Electron capture from He⁺ (n = 2) into V²²⁺ (n = 15)

An electron in ℝ³ has H = −½Δ − 23/r_A − 2/r_B in atomic units, with A and B fixed R apart. In ξ = (r_A+r_B)/R and η = (r_B−r_A)/R, the level 15tπ of VHe²⁴⁺ has axial angular momentum m = 1, no node in ξ and 13 nodes in η, and 16uπ has one more in η (the names are those of the united atom). How close do their energies E come for 25 ≤ R ≤ 35?

Bounds are rounded outwards (lower ones down, upper ones up). Percentages and the tables' bounds on the gap come from the printed numbers.

A's n = 15 parabolic state with n₁ = 0, n₂ = 13 has E ≈ −1.176 − 2/R − 585/(23R²) − 336.0/R³, and B's n = 2 state with n₂ = 0 has E ≈ −1/2 − 23/R + 69/(2R³). To order 1/R these uncertified curves meet at 21/(152/225) = 31.1, and with all their terms at 29.1. Their combinations have 13 + 0 = 13 or 14 nodes in η.

With E = −2p²/R², 2r_Ar_B(H−E) is the sum of X = −∂(ξ²−1)∂ + 1/(ξ²−1) + p²(ξ²−1) − 25Rξ on ξ > 1 and Y = −∂(1−η²)∂ + 1/(1−η²) + p²(1−η²) − 21Rη on |η| < 1. Both levels use X's lowest eigenvalue α, with Y's 14th or 15th β. Those never coincide, so 15tπ and 16uπ can't cross. As α + β grows with p and vanishes at a level, the level is above a trial energy exactly when α + β > 0 there. On Laguerre and Legendre series, X and Y are diagonal plus a sum of squares. Dropping the squares beyond a cut gives exact floors under α and β, and zeroing the coefficients beyond it gives ceilings.
At R = 28.68 and p = 23.16, 15tπ has α ≤ −659.2 and β ≤ 659.0, so α + β ≤ −0.2, and 16uπ has α ≥ −659.22 and β ≥ 659.26, so α + β ≥ 0.04. In Y, 536.4(1−η²) − 602.3η crests at η = −0.56 with the value 705.5, 46.5 above 15tπ's β ≈ 659.0, so the electron has to tunnel from B to A.

At 28.68, cuts at N Laguerre and L Legendre terms give:
N | L | 15tπ | 16uπ | apart by at least | time
3 | 32 | [−1.69, −1.30] | [−1.48, −1.25] | overlap | 30 ms
3 | 35 | [−1.358, −1.304] | [−1.352, −1.293] | overlap | 40 ms
4 | 38 | [−1.3077, −1.3049] | [−1.3048, −1.3034] | 0.0001 | 40 ms
4 | 41 | [−1.30556, −1.30528] | [−1.30421, −1.30391] | 0.00107 | 40 ms
5 | 41 | [−1.30533, −1.30528] | [−1.30396, −1.30392] | 0.00132 | 40 ms
5 | 45 | [−1.30530, −1.30529] | [−1.30394, −1.30392] | 0.00135 | 40 ms

From 25 to 35 the two trade places. The last column has each one's probability (uncertified) of being on B's side of the crest in Y's potential.
R | 15tπ | 16uπ | gap ≤ | on B
25 | [−1.426, −1.425] | [−1.349, −1.348] | 0.078 | 0.99, 0.03
28.5 | [−1.3099, −1.3098] | [−1.3062, −1.3061] | 0.0038 | 0.95, 0.05
28.62 | [−1.3067, −1.3066] | [−1.3049, −1.3048] | 0.0019 | 0.80, 0.20
28.68 | [−1.305295, −1.305294] | [−1.303930, −1.303929] | 0.00137 | 0.46, 0.54
28.73 | [−1.3046, −1.3045] | [−1.3029, −1.3028] | 0.0018 | 0.18, 0.82
28.8 | [−1.3038, −1.3037] | [−1.3011, −1.3010] | 0.0028 | 0.05, 0.94
35 | [−1.27, −1.26] | [−1.16, −1.15] | 0.12 | <0.01, >0.99

A table says nothing between its rows, but the product RE falls as R grows, by the virial theorem. So on a stretch [x, y] the gap is at least (y × 16uπ's floor at y − x × 15tπ's ceiling at x)/y. For instance,
on [32.4, 35], (32.4×1.27 − 35×1.16)/35 ≥ 0.0156;
on [30.9, 32.4], (30.9×1.287 − 32.4×1.212)/32.4 ≥ 0.0154;
on [29.97, 30.9], (29.97×1.294 − 30.9×1.247)/30.9 ≥ 0.00805;
on [28.687, 28.704], (28.687×1.30517 − 28.704×1.30344)/28.704 ≥ 0.000957;
on [28.671, 28.687], (28.671×1.30546 − 28.687×1.3038)/28.687 ≥ 0.000931;
on [28.654, 28.671], (28.654×1.30581 − 28.671×1.3041)/28.671 ≥ 0.000935;
on [26.5, 27.48], (26.5×1.371 − 27.48×1.317)/27.48 ≥ 0.00510;
on [25, 26.5], (25×1.425 − 26.5×1.328)/26.5 ≥ 0.0163.
23 stretches prove a gap of at least 0.000800, 39 stretches (1.9 s) prove 0.00125, and 72 stretches (3.8 s) prove 0.00134. So the least gap is in [0.00134, 0.00137], which fixes it to 2.2%; its top end is 0.27% of He⁺'s n = 2 binding energy.

The slopes of the two series differ by 21/R² − 50.9/R³ − 1112/R⁴ = 0.0217 at R = 28.7. With that, Landau–Zener theory (no bound) gives even odds of capture in one passage at the radial speed π(0.00137)²/(2 ln 2 × 0.0217) = 0.00020.